Blume–Emery–Griffiths model on the ABC-stacked triangular lattice, with J₁, J₂, J₄, K₁, h and D

The infinite ABC-stacked triangular lattice consists of the integer points (x, y, z) with x − y ≡ z mod 3, with metric R² = x² + xy + y² + 4z². Each site has a spin S = 0 or ±1, and H = Σ J SᵢSⱼ + Σ K Sᵢ²Sⱼ² + Σ D Sᵢ² − Σ h Sᵢ, counting each pair once, with couplings labelled by symmetry class.

class | R² | example | pairs per site
1 | 3 | (0,0,0) to (1,1,0) | 3
2 | 5 | (0,0,0) to (1,0,1) | 3
4 | 9 | (0,0,0) to (3,0,0) | 3

Bound the ground-state energy per site, E₀, for (J₁, J₂, J₄, K₁, h, D) = (4, −2, 1, 2, 33, 7), (5, 3, 1, 1, 48, 3), (20, −5, 21, 5, 17, 24) and (8, 2, 1, −2, 29, −2).

With spatial averages M = ⟨S⟩, Q = ⟨S²⟩, C = ⟨SᵢSⱼ⟩ and X = ⟨Sᵢ²Sⱼ²⟩, the energy per site is E = 3J₁C₁ + 3J₂C₂ + 3J₄C₄ + 3K₁X₁ − hM + DQ. An inequality that holds in every state of a small cluster can be averaged over all the cluster's symmetry images. That makes it a linear constraint on these moments in any configuration, periodic or not. Below, a, b, c, … are the values on a cluster's sites, in order, and brackets give the classes of their pairs. Each step adds a constraint that the last optimum violates, and minimizes E again. The steps were picked from a wider search, with the final certificate known.

For (4, −2, 1, 2, 33, 7), E = −33M + 7Q + 12C₁ − 6C₂ + 3C₄ + 6X₁. Term by term, E ≥ −54 at the moments (M, Q, C₁, C₂, C₄, X₁) = (1, 0, −1, 1, −1, 0).
On the site a (0,0,0), the integer N = a has ⟨N⟩ = M and ⟨N²⟩ = Q, so N(N−1) ≥ 0 gives L₁ = −M + Q ≥ 0. It was −1 at the last optimum; now linear programming gives E ≥ −47 at (1, 1, −1, 1, −1, 0).
On (0,0,0), (1,1,0) [in class 1], (a+b−1)(a+b−2) ≥ 0 gives L₂ = 1 − 3M + Q + C₁ ≥ 0. It was −2; now E ≥ −25 at (1/3, 1, −1, 1, −1, 0).
On the sites of L₂, (a+b)(a+b−1) ≥ 0 gives L₃ = −M + Q + C₁ ≥ 0. It was −1/3; now E ≥ −49/2 at (1/2, 1, −1/2, 1, −1, 0).
On (0,0,0), (3,0,0) [in class 4], (a+b−1)(a+b−2) ≥ 0 gives L₄ = 1 − 3M + Q + C₄ ≥ 0. It was −1/2; now E ≥ −23 at (1/2, 1, −1/2, 1, −1/2, 0).
On the sites of L₂, −a² − b² + a²b² ≥ −1 in all 3² states, so L₅ = 1 − 2Q + X₁ ≥ 0. It was −1; now E ≥ −19 at (1/2, 1/2, 0, 1, 0, 0).
On the tetrahedron a (2,−1,0), b (0,0,0), c (1,1,0), d (1,0,1) [ab, ac, bc in class 1; ad, bd, cd in 2], N = a+b+c−d has ⟨N⟩ = 2M and ⟨N²⟩ = 4Q + 6C₁ − 6C₂, so (N−1)(N−2) ≥ 0 gives L₆ = 1 − 3M + 2Q + 3C₁ − 3C₂ ≥ 0. It was −5/2; now E ≥ −14 at (1/2, 1/2, 0, 1/6, 0, 0).
On the rhombus a (2,−1,0), b (0,0,0), c (3,0,0), d (1,1,0) [ab, ac, ad, bd, cd in 1; bc in 4], N = a+b+c+d has ⟨N⟩ = 4M and ⟨N²⟩ = 4Q + 10C₁ + 2C₄, so (N−2)(N−3) ≥ 0 gives L₇ = 3 − 10M + 2Q + 5C₁ + C₄ ≥ 0. It was −1; now E ≥ −64/5 at (1/2, 1/2, 1/5, 11/30, 0, 0).
On the sites of L₂, −ab + a²b² ≥ 0 in all 3² states, so L₈ = −C₁ + X₁ ≥ 0. It was −1/5; now E ≥ −25/2 at (3/4, 3/4, 1/2, 7/12, 1/2, 1/2).
The certificate is E + 25/2 = (5/2)L₂ + (3/2)L₄ + 2L₅ + 2L₆ + (3/2)L₇ + 4L₈, in which no term is negative. From above, a search of periodic cells suggests S = 0 at (0,0,0); otherwise S = +1, with periods (1,0,1), (3,−2,−1), (1,2,−1) (4-site cell). Per cell SᵢSⱼ sums to 6 over 12, 7 over 12 and 6 over 12 pairs, which matches the optimum, so E₀ = −25/2.
Relative to the ordering energy (a uniformly random configuration’s energy minus this one’s), 22/3 + 25/2 = 119/6, the gap went 209%, 174%, 63%, 61%, 53%, 33%, 7.6%, 1.5%, 0, and dropping one constraint reopens it to 7.6% (L₄), 3.8% (L₅), 18% (L₆), 7.6% (L₇) or 1.5% (L₈). Dropping just L₂ costs nothing. The simpler choice of S = 0 where y ≡ 0 mod 3; otherwise S = +1 (3-site cell) has moments (2/3, 2/3, 1/3, 4/9, 2/3, 1/3), so the certificate's nonzero term is L₄ = 1/3, and it lies (3/2)·(1/3) = 1/2 above the lower bound.

For (5, 3, 1, 1, 48, 3), E = −48M + 3Q + 15C₁ + 9C₂ + 3C₄ + 3X₁. With L₁ to L₈, E ≥ −135/4 at (7/8, 1, 5/8, −1, 5/8, 1).
On (0,0,0), (1,0,1) [in class 2], (a+b)(a+b−1) ≥ 0 gives L₉ = −M + Q + C₂ ≥ 0. It was −7/8; now E ≥ −207/8 at (7/8, 1, 5/8, −1/8, 5/8, 1).
On the sites of L₂, −a − b + a² + b² + ab − a²b² ≥ 0 in all 3² states, so L₁₀ = −2M + 2Q + C₁ − X₁ ≥ 0. It was −1/8; now E ≥ −24 at (1, 1, 1, 0, 1, 1).
On the sites of L₆, N = a+b+c+d has ⟨N⟩ = 4M and ⟨N²⟩ = 4Q + 6C₁ + 6C₂, so (N−2)(N−3) ≥ 0 gives L₁₁ = 3 − 10M + 2Q + 3C₁ + 3C₂ ≥ 0. It was −2; now E ≥ −19 at (2/3, 1, 1/3, 2/9, 0, 1).
On the centred triangle a (0,0,0), b (3,0,0), c (1,1,0), d (0,3,0) [ac, bc, cd in 1; ab, ad, bd in 4], N = a+b+c+d has ⟨N⟩ = 4M and ⟨N²⟩ = 4Q + 6C₁ + 6C₄, so (N−2)(N−3) ≥ 0 gives L₁₂ = 3 − 10M + 2Q + 3C₁ + 3C₄ ≥ 0. It was −2/3; now E ≥ −75/4 at (3/4, 3/4, 1/2, 1/2, 1/2, 1/2).
The certificate is E + 75/4 = (3/2)L₄ + 6L₅ + (3/8)L₇ + 3L₁₀ + 3L₁₁ + (3/8)L₁₂. Take S = 0 at (0,0,0); otherwise S = +1, with periods (2,0,−1), (2,−2,1), (0,2,1) (4-site cell). Per cell SᵢSⱼ sums to 6 over 12, 6 over 12 and 6 over 12 pairs, which matches the optimum, so E₀ = −75/4.
Relative to the ordering energy, 10/3 + 75/4 = 265/12, the gap went 68%, 32%, 24%, 1.1%, 0, and dropping one constraint reopens it to 1.1% (L₄), 10% (L₅), 1.7% (L₁₀), 24% (L₁₁) or 1.1% (L₁₂). Dropping just L₇ costs nothing. For general couplings the multipliers are (6K₁ + h + D − 6J₁ − 6J₂ − 6J₄)/2 on L₄, h − 3J₁ − 3J₂ − 3J₄ − 9K₁ − 2D on L₅, (6J₁ − 6J₂ − 6J₄ + 30K₁ − h + 5D)/8 on L₇, h − 3J₁ − 3J₂ − 3J₄ − 12K₁ − 2D on L₁₀, J₂ on L₁₁ and (6J₁ + 10J₂ + 18J₄ − 18K₁ − h − 3D)/8 on L₁₂. Varying h alone, the proof holds for 45 ≤ h ≤ 51. Below 45 the structure is beaten by S = −1 at (0,0,0); otherwise S = +1, with periods (2,0,−1), (2,−2,1), (0,2,1) (4-site cell), with moments (1/2, 1, 0, 0, 0, 1).

For (20, −5, 21, 5, 17, 24), E = −17M + 24Q + 60C₁ − 15C₂ + 63C₄ + 15X₁. With L₁ to L₁₂, E ≥ −111 at (−1, 0, −1, 1/3, −1, 0).
On the sites of L₂, (a+b)(a+b+1) ≥ 0 gives L₁₃ = M + Q + C₁ ≥ 0. It was −2; now E ≥ −1062/13 at (−1/26, 1/2, −6/13, 19/78, −1, 0).
On the sites of L₂, ab + a²b² ≥ 0 in all 3² states, so L₁₄ = C₁ + X₁ ≥ 0. It was −6/13; now E ≥ −564/7 at (−1/14, 13/14, −6/7, 1/6, −1, 6/7).
On the sites of L₁₂, N = a+b+c+d has ⟨N⟩ = 4M and ⟨N²⟩ = 4Q + 6C₁ + 6C₄, so N(N−1) ≥ 0 gives L₁₅ = −2M + 2Q + 3C₁ + 3C₄ ≥ 0. It was −25/7; now E ≥ −290/7 at (−5/7, 4/7, 1/7, 1, −1, 1/7).
On (2,−1,0), (0,0,0), (1,1,0) [all pairs in class 1], −a² − b² − c² + a²b² + a²c² + b²c² ≥ −1 in all 3³ states, so L₁₆ = 1 − 3Q + 3X₁ ≥ 0. It was −2/7; now E ≥ −608/15 at (−11/15, 2/3, 1/15, 1, −1, 1/3).
On the sites of L₆, N = a+b+c−d has ⟨N⟩ = 2M and ⟨N²⟩ = 4Q + 6C₁ − 6C₂, so N(N−1) ≥ 0 gives L₁₇ = −M + 2Q + 3C₁ − 3C₂ ≥ 0. It was −11/15; now E ≥ −553/15 at (−11/15, 2/3, 1/15, 34/45, −1, 1/3).
On the sites of L₁₂, a² + b² + d² + 2ab + ac + 2ad + bc + 2bd + cd ≥ 0 in all 3⁴ states, so L₁₈ = Q + C₁ + 2C₄ ≥ 0. It was −19/15; now E ≥ −61/6 at (−1/12, 2/3, −1/3, 5/36, −1/6, 1/3).
On the tetrahedron a (2,−1,0), b (0,0,0), c (1,1,0), d (1,0,1), add these lines, whose means follow the arrows:
  −(a² + b² + c²) → −3Q
  ab + ac + bc → 3C₁
  −(ad + bd + cd) → −3C₂
  a²b² + a²c² + b²c² → 3X₁
Over 3⁴ states the least sum is −2, so L₁₉ = 2 − 3Q + 3C₁ − 3C₂ + 3X₁ ≥ 0. It was −5/12; now E ≥ −17/2 at (0, 1/2, −1/6, 1/6, −1/6, 1/6).
The certificate is E + 17/2 = (3/2)L₁₄ + 8L₁₅ + (1/2)L₁₆ + L₁₇ + (39/2)L₁₈ + 4L₁₉. Take S = −1 at (0,0,0); S = +1 at (0,2,1); otherwise S = 0, with periods (1,0,1), (3,−2,−1), (1,2,−1) (4-site cell). Per cell SᵢSⱼ sums to −2 over 12, 2 over 12 and −2 over 12 pairs, which matches the optimum, so E₀ = −17/2.
Relative to the ordering energy, 68/3 + 17/2 = 187/6, the gap went 329%, 235%, 231%, 106%, 103%, 91%, 5.3%, 0, and dropping one constraint reopens it to 1.0% (L₁₄), 24% (L₁₅), 0.42% (L₁₆), 2.5% (L₁₇), 79% (L₁₈) or 5.3% (L₁₉). As C₄ = −1/6 − (1/2)L₁₄ + (1/6)L₁₆ + (1/2)L₁₈, any configuration within ε of E₀ has −1/6 − (1/3)ε ≤ C₄ ≤ −1/6 + (1/3)ε.

For (8, 2, 1, −2, 29, −2), E = −29M − 2Q + 24C₁ + 6C₂ + 3C₄ − 6X₁. With L₁ to L₁₉, E ≥ −35 at (0, 1, −1, −2/3, 1/3, 1).
On the rhombus a (2,−1,0), b (0,0,0), c (3,0,0), d (1,1,0), add:
  −2(a + b + c + d) → −8M
  2(a² + b² + c² + d²) → 8Q
  2(ab + ac + ad + bd + cd) → 10C₁
  2bc → 2C₄
  −(a²b² + a²c² + b²d² + c²d²) → −4X₁
Over 3⁴ states the least sum is 0, so L₂₀ = −4M + 4Q + 5C₁ + C₄ − 2X₁ ≥ 0. It was −8/3; now E ≥ −588/23 at (1/23, 1, −13/23, −22/23, 1, 1).
On the sites of L₉, −a − b + ab ≥ −1 in all 3² states, so L₂₁ = 1 − 2M + C₂ ≥ 0. It was −1/23; now E ≥ −127/5 at (0, 1, −3/5, −1, 1, 1).
On the sites of L₁₉, add:
  −3(a + b + c + d) → −12M
  2(a² + b² + c²) → 6Q
  3(ab + ac + bc) → 9C₁
  3(ad + bd + cd) → 9C₂
  −(a²b² + a²c² + b²c²) → −3X₁
Over 3⁴ states the least sum is −3, so L₂₂ = 1 − 4M + 2Q + 3C₁ + 3C₂ − X₁ ≥ 0. It was −14/5; now E ≥ −45/2 at (1/2, 1, 0, 0, 0, 1).
The certificate is E + 45/2 = 4L₅ + (1/2)L₇ + 3L₁₀ + (5/2)L₂₀ + 2L₂₂ + 15(1 − Q). Take S = −1 at (0,0,0); otherwise S = +1, with periods (2,0,−1), (2,−2,1), (0,2,1) (4-site cell). Per cell SᵢSⱼ sums to 0 over 12, 0 over 12 and 0 over 12 pairs, which matches the optimum, so E₀ = −45/2.
Relative to the ordering energy, −4 + 45/2 = 37/2, the gap went 68%, 17%, 16%, 0, and dropping one constraint reopens it to 4.1% (L₅), 3.2% (L₁₀), 18% (L₂₀) or 16% (L₂₂). Dropping just L₇ costs nothing. For general couplings the multipliers are (15J₁ − 8J₂ − 45J₄ + 9K₁ − h)/3 on L₅, (2J₂ + 18J₄ + h − 6J₁)/6 on L₇, 3J₁ − 3J₂ − 15J₄ on L₁₀, (6J₁ − 2J₂ − h)/6 on L₂₀, J₂ on L₂₂ and (2J₂ + 18J₄ + h − 6J₁ − 18K₁ − 3D)/3 on (1 − Q). Varying h alone, the proof holds for 26 ≤ h ≤ 41. Below 26 the structure is beaten by S = −1 where y ≡ 0 mod 3; otherwise S = +1 (3-site cell), with moments (1/3, 1, −1/3, 1/9, 1, 1).

The searches whose results were kept took 1 s.